Two-electron density-matrix bounds for alane (AlH₃), (6e, 7o)

The model geometry is planar D3h, with these bond lengths in Å: each Al–H 1.59. H is the Coulomb Hamiltonian of 6 electrons in the 7 natural orbitals of a ¹A₁ CASSCF/def2-SVP solution, with 5 inner orbitals (3 a₁, 1 b₁, 1 b₂) kept full. This finite model is defined by its integrals in double precision, and its lower bounds say nothing about the continuum.

Orbitals (C2v labels; main atomic weights):
1 (a₁): σ(Al–H); Al 3s 47%, H1 1s 26%
2 (b₂): σ(Al–H2, Al–H3); H2/H3 1s 62%, Al 3p 37%
3 (a₁): σ(Al–H1); Al 3p 36%, H1 1s 33%, H2/H3 1s 29%
4 (a₁): σ*(Al–H); Al 3s 50%, H2/H3 1s 31%
5 (a₁): σ*(Al–H1); Al 3p 54%, H1 1s 23%, non-valence 10%
6 (b₂): σ*(Al–H2, Al–H3); Al 3p 54%, H2/H3 1s 36%, non-valence 10%
7 (b₁): Al 3pπ

The determinant Φ with occupations |2220000⟩ lies at −243.5552 hartree. E is H's lowest singlet eigenvalue, in millihartree (mEh) from there, and −E will be called the correlation energy. How closely does each positivity condition bound E, and what does it forbid?

Energy bounds are rounded outwards (lower ones down, upper ones up). The gaps and percentages that follow come from the printed numbers, and are rounded down where marked ≥.

⟨H⟩ is linear in the one- and two-electron density matrices (the moments), so its minimum under conditions that every state obeys is a lower bound, here certified in interval arithmetic. The minimizing moments are called the optimum. With annihilators a, occupations n = a†a and their total N, ⟨B†B⟩ ≥ 0 for any linear combination B of monomials aa (D), a†a† (Q) or a†a (G). For aaa (T1) or a†aa (T2), the three-electron terms cancel in ⟨B†B + BB†⟩ ≥ 0. The moments are spin-invariant, and obey the sum rules ⟨X(N − 6)⟩ = ⟨XS_z⟩ = 0 for X = 1 or a†a. So the 6 electrons form 6 singlet and 9 triplet pairs, and the 8 holes 10 and 18. The 245 distinct moments fill blocks of these sizes.
operators | A₁ | A₂ | B₁ | B₂
D, Q, spin 0 | 14 | 2 | 4 | 8
D, Q, spin 1 | 7 | 2 | 4 | 8
G, spin 0 | 21 | 4 | 8 | 16
G, spin 1 | 21 | 4 | 8 | 16
T1, spin 1/2 | 40 | 16 | 20 | 36
T1, spin 3/2 | 8 | 8 | 7 | 12
T2, spin 1/2 | 124 | 48 | 61 | 110
T2, spin 3/2 | 48 | 24 | 27 | 48

H couples Φ by V = 93 mEh to a function with occupations |1211100⟩ that lies Δ = 1714 above it, so those two alone reach about Δ/2 − √(V² + Δ²/4) = −5.0. Full CI (152 ¹A₁ functions) gives a state Ψ with the leading weights |2220000⟩ 0.966, |1211100⟩ 0.0051, |2111010⟩ 0.0044, |2022000⟩ 0.0034, |2202000⟩ 0.0034, |1121010⟩ 0.0031 and occupations 1.983, 1.975, 1.974, 0.032, 0.016, 0.016, 0.004. Ψ proves E ≤ −44.1486 and is numerically exact, so a lower bound's gap to that is its own slack. Among cheaper upper bounds, CISD (35 functions) gives −43.14, CISDT (80 functions) gives −43.30 and CISDTQ (130 functions) gives −44.1428.

In the ladder, Pauli caps each spin orbital at one electron. An eigenvalue is the least value of a condition's mean square over B with coefficients of norm 1, and the last column has those below −10⁻⁵ of the next two conditions, at each optimum.
conditions | E ≥ | gap | gap over −E | seconds | eigenvalues
D | −1262 | 1217.8514 | 2759% | 0.02 | Q −1.8, G −5.1
D+Pauli | −1162 | 1117.8514 | 2532% | 0.02 | Q −1.0, G −1.6
DQ | −73.0 | 28.8514 | 65% | 0.04 | G −0.084, T1 −0.034
DG | −48.43 | 4.2814 | 9.7% | 0.05 | Q −0.016, T1 −0.015
DQG | −47.09 | 2.9414 | 6.7% | 0.06 | T1 −0.0042, T2 −0.0072
DQG+T1 | −44.759 | 0.6104 | 1.4% | 0.1 | T2 −0.00079
DQG+T2 | −44.1720 | 0.0234 | 0.053% | 0.5 | –
DQG+T1+T2 | −44.1720 | 0.0234 | 0.053% | 0.6 | –

D alone lets orbital 1 [σ(Al–H)] hold 2.84 electrons, and Pauli closes 8.2% of the D gap.

The D+Pauli optimum violates Q, for example on orbitals 1 [σ(Al–H)] and 3 [σ(Al–H1)]. Take B₁ = a†₃↑a†₃↓ and B₂ = a†₁↑a†₁↓.
rounded mean of | Ψ | D+Pauli
B₁†B₁ = (1−n₃↑)(1−n₃↓) = 1 − n₃↑ − n₃↓ + n₃↑n₃↓ | 0.006 | 0.256
B₂†B₂ = (1−n₁↑)(1−n₁↓) = 1 − n₁↑ − n₁↓ + n₁↑n₁↓ | 0.003 | 0.237
B₁†B₂ = a₃↓a₃↑a†₁↑a†₁↓ = a†₁↑a†₁↓a₃↓a₃↑ | 0.004 | −0.749
In the last column the cross term's size exceeds the Cauchy–Schwarz limit √(0.256×0.237) = 0.246. For B = B₁ + B₂, ⟨B†B⟩ = 0.256 + 0.237 − 2×0.749 = −1.005, against 0.017 in Ψ. In all, Q closes 97% of the D+Pauli gap. Imposing this 2×2 block alone gives E ≥ −1131, or 2.8% of the gain from Q. All of Q on these 2 orbitals gives E ≥ −896, or 24% of that gain.

The DQ optimum violates G, for example on orbitals 4 [σ*(Al–H)] and 6 [σ*(Al–H2, Al–H3)]. Take B₁ = a†₆↓a₄↓ and B₂ = a†₄↑a₆↑.
rounded mean of | Ψ | DQ
B₁†B₁ = n₄↓(1−n₆↓) = n₄↓ − n₄↓n₆↓ | 0.016 | 0.003
B₂†B₂ = (1−n₄↑)n₆↑ = n₆↑ − n₄↑n₆↑ | 0.008 | −0.003
B₁†B₂ = a†₄↓a₆↓a†₄↑a₆↑ = a†₄↑a†₄↓a₆↓a₆↑ | 0.004 | 0.010
The last column's −0.003 for B₂ is already impossible, and the cross term makes it worse. For B = B₁ − B₂, ⟨B†B⟩ = 0.003 − 0.003 − 2×0.010 = −0.020, against 0.016 in Ψ. In all, G closes 90% of the DQ gap. Imposing this 2×2 block alone gives E ≥ −72.0, or 3.9% of the gain from G. All of G on these 2 orbitals gives E ≥ −70.3, or 10% of that gain.

The DG optimum violates Q, for example on orbitals 2 [σ(Al–H2, Al–H3)], 3 [σ(Al–H1)] and 4 [σ*(Al–H)]. Take B₁ = a†₄↑a†₄↓, B₂ = a†₂↑a†₂↓ and B₃ = a†₃↑a†₃↓.
rounded mean of | Ψ | DG
B₁†B₁ = (1−n₄↑)(1−n₄↓) = 1 − n₄↑ − n₄↓ + n₄↑n₄↓ | 0.976 | 0.976
B₂†B₂ = (1−n₂↑)(1−n₂↓) = 1 − n₂↑ − n₂↓ + n₂↑n₂↓ | 0.008 | 0.006
B₃†B₃ = (1−n₃↑)(1−n₃↓) = 1 − n₃↑ − n₃↓ + n₃↑n₃↓ | 0.006 | 0.005
B₁†B₂ = a₄↓a₄↑a†₂↑a†₂↓ = a†₂↑a†₂↓a₄↓a₄↑ | −0.058 | −0.060
B₁†B₃ = a₄↓a₄↑a†₃↑a†₃↓ = a†₃↑a†₃↓a₄↓a₄↑ | −0.058 | −0.060
B₂†B₃ = a₂↓a₂↑a†₃↑a†₃↓ = a†₃↑a†₃↓a₂↓a₂↑ | 0.004 | −0.005
For B = B₁ + 6B₂ + 6B₃, the last column gives ⟨B†B⟩ = 0.976 + 36×0.006 + 36×0.005 − 12×0.060 − 12×0.060 − 72×0.005 = −0.428, against 0.376 in Ψ. In all, Q closes 31% of the DG gap. Imposing this 3×3 block alone gives E ≥ −48.40, or 2.2% of the gain from Q. All of Q on these 3 orbitals gives E ≥ −48.40, or 2.2% of that gain.

The DQG optimum violates T1, for example on orbitals 1 [σ(Al–H)], 2 [σ(Al–H2, Al–H3)], 3 [σ(Al–H1)], 4 [σ*(Al–H)] and 5 [σ*(Al–H1)]. Take B₁ = a₅↓a₂↑a₁↑ and B₂ = a₄↓a₃↑a₂↑ (braces are anticommutators).
rounded mean of | Ψ | DQG
{B₁†, B₁} = n₁↑n₂↑n₅↓ + (1−n₁↑)(1−n₂↑)(1−n₅↓) = 1 − n₁↑ − n₂↑ − n₅↓ + n₁↑n₂↑ + n₁↑n₅↓ + n₂↑n₅↓ | 0.0038 | 0.0049
{B₂†, B₂} = n₂↑n₃↑n₄↓ + (1−n₂↑)(1−n₃↑)(1−n₄↓) | 0.0034 | 0.0002
{B₁†, B₂} = −[n₂↑ + (1−n₂↑)]a†₁↑a†₅↓a₄↓a₃↑ = −a†₁↑a†₅↓a₄↓a₃↑ | 0.0034 | 0.0028
In the last column the cross term's size exceeds the Cauchy–Schwarz limit √(0.0049×0.0002) = 0.0010. For B = B₁ − 2B₂, ⟨B†B + BB†⟩ = 0.0049 + 4×0.0002 − 4×0.0028 = −0.0055, against 0.0038 in Ψ. In all, T1 closes 79% of the DQG gap. Imposing this 2×2 block alone gives E ≥ −47.06, or 1.3% of the gain from T1. All of T1 on these 5 orbitals gives E ≥ −46.73, or 15% of that gain.

The DQG optimum violates T2, for example on orbitals 1 [σ(Al–H)], 2 [σ(Al–H2, Al–H3)] and 3 [σ(Al–H1)]. Take B₁ = a†₃↓a₂↑a₁↑ and B₂ = a†₁↓a₃↑a₂↑.
rounded mean of | Ψ | DQG
{B₁†, B₁} = n₁↑n₂↑(1−n₃↓) + (1−n₁↑)(1−n₂↑)n₃↓ = n₃↓ + n₁↑n₂↑ − n₁↑n₃↓ − n₂↑n₃↓ | 0.0064 | 0.0077
{B₂†, B₂} = (1−n₁↓)n₂↑n₃↑ + n₁↓(1−n₂↑)(1−n₃↑) | 0.0034 | 0.0011
{B₁†, B₂} = [n₂↑ + (1−n₂↑)]a†₁↑a†₁↓a₃↓a₃↑ = a†₁↑a†₁↓a₃↓a₃↑ | 0.0044 | 0.0045
In the last column the cross term's size exceeds the Cauchy–Schwarz limit √(0.0077×0.0011) = 0.0029. For B = B₁ − 2B₂, ⟨B†B + BB†⟩ = 0.0077 + 4×0.0011 − 4×0.0045 = −0.0059, against 0.0024 in Ψ. In all, T2 closes 99.2% of the DQG gap. Imposing this 2×2 block alone gives E ≥ −47.07, or 0.7% of the gain from T2. All of T2 on these 3 orbitals gives E ≥ −47.02, or 2.4% of that gain.

The DQG+T1 optimum violates T2, for example on orbitals 4 [σ*(Al–H)], 5 [σ*(Al–H1)] and 6 [σ*(Al–H2, Al–H3)]. Take B₁ = a†₄↓a₆↑a₄↑, B₂ = a†₆↓a₅↑a₄↑ and B₃ = a†₅↓a₆↑a₄↑.
rounded mean of | Ψ | DQG+T1
{B₁†, B₁} = n₄↑(1−n₄↓)n₆↑ + (1−n₄↑)n₄↓(1−n₆↑) = n₄↓ − n₄↑n₄↓ + n₄↑n₆↑ − n₄↓n₆↑ | 0.00389 | 0.00361
{B₂†, B₂} = n₄↑n₅↑(1−n₆↓) + (1−n₄↑)(1−n₅↑)n₆↓ | 0.00319 | 0.00304
{B₃†, B₃} = n₄↑(1−n₅↓)n₆↑ + (1−n₄↑)n₅↓(1−n₆↑) | 0.00315 | 0.00303
{B₁†, B₂} = [n₄↑ + (1−n₄↑)]a†₆↑a†₆↓a₅↑a₄↓ = a†₆↑a†₆↓a₅↑a₄↓ | −0.00176 | −0.00165
{B₁†, B₃} = −[n₄↑n₆↑ − (1−n₄↑)(1−n₆↑)]a†₅↓a₄↓ = (1 − n₄↑ − n₆↑)a†₅↓a₄↓ | −0.00170 | −0.00180
{B₂†, B₃} = −[n₄↑ + (1−n₄↑)]a†₅↑a†₅↓a₆↓a₆↑ = −a†₅↑a†₅↓a₆↓a₆↑ | −0.00148 | −0.00172
For B = B₁ + B₂ + B₃, the last column gives ⟨B†B + BB†⟩ = 0.00361 + 0.00304 + 0.00303 − 2×0.00165 − 2×0.00180 − 2×0.00172 = −0.00066, against 0.00035 in Ψ. In all, T2 closes 96% of the DQG+T1 gap. Imposing this 3×3 block alone gives E ≥ −44.749, or 1.7% of the gain from T2. All of T2 on these 3 orbitals gives E ≥ −44.748, or 1.9% of that gain.

The optima's moments, here and above, are uncertified. In this selection, n with no arrow counts both spins, and S is an orbital's spin.
rounded mean of | Ψ | DQG+T1+T2 | DQG+T1 | DQG | DQ
n₁ | 1.983 | 1.983 | 1.982 | 1.981 | 1.974
n₂ | 1.975 | 1.975 | 1.974 | 1.973 | 1.968
n₃ | 1.974 | 1.974 | 1.974 | 1.973 | 1.968
n₄ | 0.032 | 0.032 | 0.033 | 0.032 | 0.033
n₅ | 0.016 | 0.016 | 0.016 | 0.017 | 0.022
n₆ | 0.016 | 0.016 | 0.016 | 0.017 | 0.021
n₇ | 0.004 | 0.004 | 0.005 | 0.006 | 0.016
a†₄↑a†₄↓a₂↓a₂↑ | −0.058 | −0.058 | −0.059 | −0.068 | −0.078
a†₄↑a†₄↓a₃↓a₃↑ | −0.058 | −0.058 | −0.059 | −0.066 | −0.073
a†₆↑a†₆↓a₂↓a₂↑ | −0.046 | −0.046 | −0.048 | −0.051 | −0.091
S₄·S₅ | −0.006 | −0.006 | −0.005 | −0.005 | −0.006
S₄·S₆ | −0.006 | −0.006 | −0.005 | −0.005 | −0.001

So −44.1720 ≤ E ≤ −44.1486. CISD provably holds at least 43.14/47.09 ≥ 91.6% of the correlation energy by DQG, and 43.14/44.1720 ≥ 97.6% by DQG+T1+T2.